Quantum Max Cut on a pentagonal bipyramid, with weights

On 7 qubits, hᵢⱼ = (1 − SWAPᵢⱼ)/2 projects on a singlet. Bound the top eigenvalue λ of Σ w hᵢⱼ over the 15 edges:
w = 3 on 1–2, 1–5, 2–3, 3–4, 4–5
w = 2 on 1–6, 1–7, 2–6, 2–7, 3–6, 3–7, 4–6, 4–7, 5–6, 5–7

Bounds are rounded outwards (lower ones down, upper ones up). Percentages come from the printed bounds, and the share of λ that the matching achieves is rounded down.

Any state's score bounds λ from below. A maximum cut, {1,4,6,7} | {2,3,5}, misses 1–6, 1–7, 2–3, 4–6, 4–7, and scores 24/2 as a product state. Singlets on the matching 1–6, 2–3, 4–5 leave 1/4 on the other edges, and score 8 + 27/4 = 14.75.

From above, a star of d edges has Σh ≤ (d+1)/2, so the positive parts of 2⟨h⟩ − 1 form a fractional matching. Its dual, yᵢ + yⱼ ≥ w with y = 3/2 on {1…5} and 1/2 on {6,7}, gives λ ≤ (35 + 8.5)/2 = 21.75.

Squares of Hermitian operators are nonnegative, and expand by h² = h and {hᵢⱼ, hᵢₖ} = (hᵢⱼ + hᵢₖ − hⱼₖ)/2. Images are under the 20 symmetries generated by (2 5)(3 4), (6 7) and (1 2 3 4 5).
  (2 − (h₁₂ + h₁₅ + h₁₆ + h₁₇))² = 4 − 1.5(h₁₂ + h₁₅ + h₁₆ + h₁₇) − 0.5(h₂₅ + h₂₆ + h₂₇ + h₅₆ + h₅₇ + h₆₇), weight 4, 5 images
  (10 − 5(h₁₂ + h₁₅) − 4(h₁₆ + h₁₇))² = 100 − 42.5(h₁₂ + h₁₅) − 36(h₁₆ + h₁₇) − 12.5h₂₅ − 10(h₂₆ + h₂₇ + h₅₆ + h₅₇) − 8h₆₇, weight 3, 5 images
The weighted sum is ≥ 0, with constant 5×4×4 + 5×3×100 = 1580. Dropping non-edges, each coefficient of −h should reach 89w:
  1–2, 1–5, 2–3, 3–4, 4–5: 2×4×1.5 + 2×3×42.5 = 267
  10 edges like 1–6: 4×1.5 + 2×4×0.5 + 3×36 + 2×3×10 = 178
So λ ≤ 1580/89 < 17.7529.

Diagonalization certifies 16.35410 ≤ λ ≤ 16.35411. Measured from the lower end, the stars are 33% off and these squares 8.6%. At level k of a hierarchy, a semidefinite program finds the best sum of squares of degree-k polynomials in Paulis or swaps:
  Pauli level 1 (4 moments): λ ≤ 20.6154, 26% off
  swap level 1 (15 moments): λ ≤ 16.9103, 3.4% off
  Pauli level 2 (15 moments): λ ≤ 16.8499, 3.0% off
  swap level 2 (25 moments, 0.2 s): λ ≤ 16.35411, <0.001% off

Uncertified ⟨h⟩ at swap level 1 (in brackets, one of several top eigenstates, symmetrized), for one edge of each symmetry class: 0.57 (0.62) on 1–2, 0.41 (0.35) on 1–6. The relaxation puts 7.808 on the 21 pairs within {1…7}, where a total spin ≥ 1/2 allows (7 − 1)(7 + 3)/8 = 7.5. That constraint alone gives 16.5505, closing 65% of the gap.

Total spin 7/2 scores 0. For each lower total spin S, the top eigenvalue, and its bound from swap level 1 with ⟨hS²⟩ = S(S+1)⟨h⟩ imposed:
  S = 5/2, irrep [6,1], dimension 7 − 1 = 6: x/2 ≈ 7.427, where x² − 23x + 121 = 0; bound 7.568
  S = 3/2, irrep [5,2], dimension 21 − 7 = 14: x/2 ≈ 13.354, where x² − 40x + 355 = 0; bound 13.490
  S = 1/2, irrep [4,3], dimension 35 − 21 = 14: x/2 ≈ 16.354, where x² − 52x + 631 = 0; bound 16.551
Only S = 1/2 has a bound reaching λ.

By the printed squares alone, the matching achieves 14.75/17.7529 ≥ 83.0% of λ.